Keeping one direction of a positive remainder for a quartic potential in two dimensions

(a) A particle in two dimensions has H = −∇² + V with V = r⁴ (ħ²/2m = 1). E₀ is its lowest energy. Compare V with a solvable potential, then improve that bound by the Cauchy–Schwarz inequality.
(b) E₀ is its lowest energy with angular momentum ℓ = 2. The rest is as in (a).

Bounds are rounded outwards (lower ones down, upper ones up). Percentages come from the rounded numbers as printed.

(a) The ground state has no node, so work among radial states. Here ∇²ψ = ψ″ + ψ′/r, with weight r.

With the harmonic potential V₀ = 4r², H₀ has levels eₙ = 2(4n + 2). It has φ = e^(−r²) at energy e₀ = 4 and a gap Δ = 8 above it. The remainder P = V − V₀ + 4 is nonnegative,
  V − V₀ + 4 = r⁴ − 4r² + 4 = (r² − 2)² ≥ 0
and dropping it gives E₀ ≥ 4 − 4 = 0.

Keep instead P ≥ |Pφ⟩⟨Pφ|/⟨P⟩ and H₀ ≥ e₀ + Δ(1 − |φ⟩⟨φ|). Their sum exceeds e₀ by at least the lower eigenvalue δ of a 2 × 2 matrix on the span of φ and Pφ, with trace Δ + ⟨P²⟩/⟨P⟩ and determinant Δ⟨P⟩. Averaging over the normalized φ², ⟨rⁿ⁺²⟩/⟨rⁿ⟩ = (n + 2)/4, so ⟨r²⟩ = 1/2, ⟨r⁴⟩ = 1/2, ⟨r⁶⟩ = 3/4 and ⟨r⁸⟩ = 3/2. Then
  ⟨P⟩ = ⟨r⁴ − 4r² + 4⟩ = 1/2 − 2 + 4 = 5/2
  ⟨P²⟩ = ⟨r⁸ − 8r⁶ + 24r⁴ − 32r² + 16⟩ = 3/2 − 6 + 12 − 16 + 16 = 15/2
  trace = 8 + (15/2)/(5/2) = 11 and determinant = 20
so E₀ ≥ δ = 11/2 − √((11/2)² − 20) = 11/2 − √41/2 > 2.298. From above, φ itself gives E₀ ≤ 5/2 = 2.5.

Take ψ = (1 + r²)φ with φ = e^(−5r²/4), so that ψ′/φ = −5r³/2 − r/2. Averaging over the normalized φ², ⟨rⁿ⁺²⟩/⟨rⁿ⟩ = (n + 2)/5, so ⟨r²⟩ = 2/5, ⟨r⁴⟩ = 8/25, ⟨r⁶⟩ = 48/125 and ⟨r⁸⟩ = 384/625. Then
  norm = ⟨r⁴ + 2r² + 1⟩ = 8/25 + 4/5 + 1 = 53/25
  kinetic = ⟨25r⁶/4 + 5r⁴/2 + r²/4⟩ = 12/5 + 4/5 + 1/10 = 33/10
  potential = ⟨r⁸ + 2r⁶ + r⁴⟩ = 384/625 + 96/125 + 8/25 = 1064/625
and E₀ ≤ (33/10 + 1064/625)/(53/25) = 6253/2650 < 2.360.

So 2.298 ≤ E₀ ≤ 2.360, a gap of 2.6% of the zero-point energy. Numerically (uncertified) E₀ ≈ 2.3448. On the same scale the lower bounds 0.000 and 2.298 miss it by 100% and 2.0%, and the upper bounds 2.500 and 2.360 by 6.6% and 0.65%. The projection recovers 98% of what dropping P lost.

(b) Writing ψ = r²e^(2iθ)f(r) makes f a radial function in 6 dimensions, with ∇²f = f″ + 5f′/r and weight r⁵.

With the harmonic potential V₀ = 4r², H₀ has levels eₙ = 2(4n + 6). It has φ = e^(−r²) at energy e₀ = 12 and a gap Δ = 8 above it. The remainder P = V − V₀ + 4 is nonnegative,
  V − V₀ + 4 = r⁴ − 4r² + 4 = (r² − 2)² ≥ 0
and dropping it gives E₀ ≥ 12 − 4 = 8.

Averaging over the normalized φ², ⟨rⁿ⁺²⟩/⟨rⁿ⟩ = (n + 6)/4, so ⟨r²⟩ = 3/2, ⟨r⁴⟩ = 3, ⟨r⁶⟩ = 15/2 and ⟨r⁸⟩ = 45/2. Then
  ⟨P⟩ = ⟨r⁴ − 4r² + 4⟩ = 3 − 6 + 4 = 1
  ⟨P²⟩ = ⟨r⁸ − 8r⁶ + 24r⁴ − 32r² + 16⟩ = 45/2 − 60 + 72 − 48 + 16 = 5/2
  trace = 8 + (5/2) = 21/2 and determinant = 8
so E₀ ≥ 8 + δ = 8 + 21/4 − √((21/4)² − 8) = 53/4 − √313/4 > 8.827. From above, φ itself gives E₀ ≤ 8 + 1 = 9.

Take f = (1 + r²/2)φ with φ = e^(−5r²/4), so that f′/φ = −5r³/4 − 3r/2. Averaging over the normalized φ², ⟨rⁿ⁺²⟩/⟨rⁿ⟩ = (n + 6)/5, so ⟨r²⟩ = 6/5, ⟨r⁴⟩ = 48/25, ⟨r⁶⟩ = 96/25 and ⟨r⁸⟩ = 1152/125. Then
  norm = ⟨r⁴/4 + r² + 1⟩ = 12/25 + 6/5 + 1 = 67/25
  kinetic = ⟨25r⁶/16 + 15r⁴/4 + 9r²/4⟩ = 6 + 36/5 + 27/10 = 159/10
  potential = ⟨r⁸/4 + r⁶ + r⁴⟩ = 288/125 + 96/25 + 48/25 = 1008/125
and E₀ ≤ (159/10 + 1008/125)/(67/25) = 5991/670 < 8.942.

So 8.827 ≤ E₀ ≤ 8.942, a gap of 1.3% of the height above the bottom of the well. Numerically (uncertified) E₀ ≈ 8.9281. On the same scale the lower bounds 8.000 and 8.827 miss it by 10% and 1.1%, and the upper bounds 9.000 and 8.942 by 0.81% and 0.16%. The projection recovers 89% of what dropping P lost.